Temple's inequality for a quartic potential in three dimensions

(a) A particle in three dimensions has H = −∇² + V with V = r⁴ (ħ²/2m = 1). E₀ is its lowest energy with angular momentum ℓ = 1. Enclose E₀ from the mean and variance of H in simple states, with a proved bound on the next level.
(b) As in (a), with ℓ = 2.

Bounds are rounded outwards (lower ones down, upper ones up), and energy variances are rounded up. Gaps and percentages come from the rounded numbers as printed.

(a) Writing ψ = rYf(r), with Y a spherical harmonic, makes f a radial function in 5 dimensions, with ∇²f = f″ + 4f′/r and weight r⁴.

Let E₁ be the next level in this sector. The harmonic potential V₀ = 4r² has levels eₙ = 2(4n + 5). Since
  V − V₀ + 4 = r⁴ − 4r² + 4 = (r² − 2)² ≥ 0
min–max gives E₁ ≥ 18 − 4 = 14.

If E₁ ≥ ρ, then (H − E₀)(H − ρ) ≥ 0, so a state of mean energy η < ρ and variance σ² gives Temple's bounds η − σ²/(ρ − η) ≤ E₀ ≤ η. Take ρ = 14.

For f = φ = e^(−r²), (H − 10)f = (r⁴ − 4r²)φ. Averaging over the normalized φ², ⟨rⁿ⁺²⟩/⟨rⁿ⟩ = (n + 5)/4, so ⟨r²⟩ = 5/4, ⟨r⁴⟩ = 35/16, ⟨r⁶⟩ = 315/64 and ⟨r⁸⟩ = 3465/256. Then
  (f, (H − 10)f) = ⟨r⁴ − 4r²⟩ = 35/16 − 5 = −45/16
  ‖(H − 10)f‖² = ⟨r⁸ − 8r⁶ + 16r⁴⟩ = 3465/256 − 315/8 + 35 = 2345/256
so η = 10 − 45/16 = 115/16 and σ² = 2345/256 − (45/16)² = 5/4. Thus E₀ ≥ 115/16 − (5/4)/(14 − 115/16) = 12215/1744 > 7.0040.

For f = (1 + 2r²/3)φ with φ = e^(−5r²/4), (H − 7)f = (2r⁶/3 − 19r⁴/6 + 49r²/12 − 7/6)φ. Averaging over the normalized φ², ⟨rⁿ⁺²⟩/⟨rⁿ⟩ = (n + 5)/5, so ⟨r²⟩ = 1, ⟨r⁴⟩ = 7/5, ⟨r⁶⟩ = 63/25, ⟨r⁸⟩ = 693/125, ⟨r¹⁰⟩ = 9009/625 and ⟨r¹²⟩ = 27027/625. Then
  ‖f‖² = ⟨4r⁴/9 + 4r²/3 + 1⟩ = 28/45 + 4/3 + 1 = 133/45
  (f, (H − 7)f) = ⟨4r⁸/9 − 13r⁶/9 − 4r⁴/9 + 119r²/36 − 7/6⟩ = 308/125 − 91/25 − 28/45 + 119/36 − 7/6 = 511/1500
  ‖(H − 7)f‖² = ⟨4r¹²/9 − 38r¹⁰/9 + 557r⁸/36 − 329r⁶/12 + 385r⁴/16 − 343r²/36 + 49/36⟩ = 12012/625 − 38038/625 + 42889/500 − 6909/100 + 539/16 − 343/36 + 49/36 = 17017/30000
so η = 7 + (511/1500)/(133/45) = 13519/1900 and σ² = (17017/30000)/(133/45) − (219/1900)² < 0.179. Thus E₀ ≥ 13519/1900 − 0.179/(14 − 13519/1900) > 7.0892.

So 7.0892 ≤ E₀ ≤ 7.1153, a gap of 0.37% of the height above the bottom of the well. Numerically (uncertified) E₀ ≈ 7.10844. On the same scale the lower bounds 7.0040 and 7.0892 miss it by 1.5% and 0.27%, and the upper bounds 7.1875 and 7.1153 by 1.1% and 0.097%. Weinstein's η − σ, which is first order in σ, gives only E₀ ≥ 6.6921 for the last state.

(b) Writing ψ = r²Yf(r), with Y a spherical harmonic, makes f a radial function in 7 dimensions, with ∇²f = f″ + 6f′/r and weight r⁶.

The harmonic potential V₀ = 4r² has levels eₙ = 2(4n + 7). Since
  V − V₀ + 4 = r⁴ − 4r² + 4 = (r² − 2)² ≥ 0
min–max gives E₁ ≥ 22 − 4 = 18.

Take ρ = 18.

For f = φ = e^(−13r²/12), (H − 91/6)f = (r⁴ − 169r²/36)φ. Averaging over the normalized φ², ⟨rⁿ⁺²⟩/⟨rⁿ⟩ = 3(n + 7)/13, so ⟨r²⟩ = 21/13, ⟨r⁴⟩ = 567/169, ⟨r⁶⟩ = 18711/2197 and ⟨r⁸⟩ = 56133/2197. Then
  (f, (H − 91/6)f) = ⟨r⁴ − 169r²/36⟩ = 567/169 − 91/12 = −8575/2028
  ‖(H − 91/6)f‖² = ⟨r⁸ − 169r⁶/18 + 28561r⁴/1296⟩ = 56133/2197 − 2079/26 + 1183/16 = 686371/35152
so η = 91/6 − 8575/2028 = 22183/2028 and σ² = 686371/35152 − (8575/2028)² < 1.65. Thus E₀ ≥ 22183/2028 − 1.65/(18 − 22183/2028) > 10.704.

So 10.704 ≤ E₀ ≤ 10.939, a gap of 2.2% of the height above the bottom of the well. Numerically (uncertified) E₀ ≈ 10.8424. On the same scale the lower bound misses it by 1.3%, and the upper by 0.89%. Weinstein's η − σ, which is first order in σ, gives only E₀ ≥ 9.653 for this state.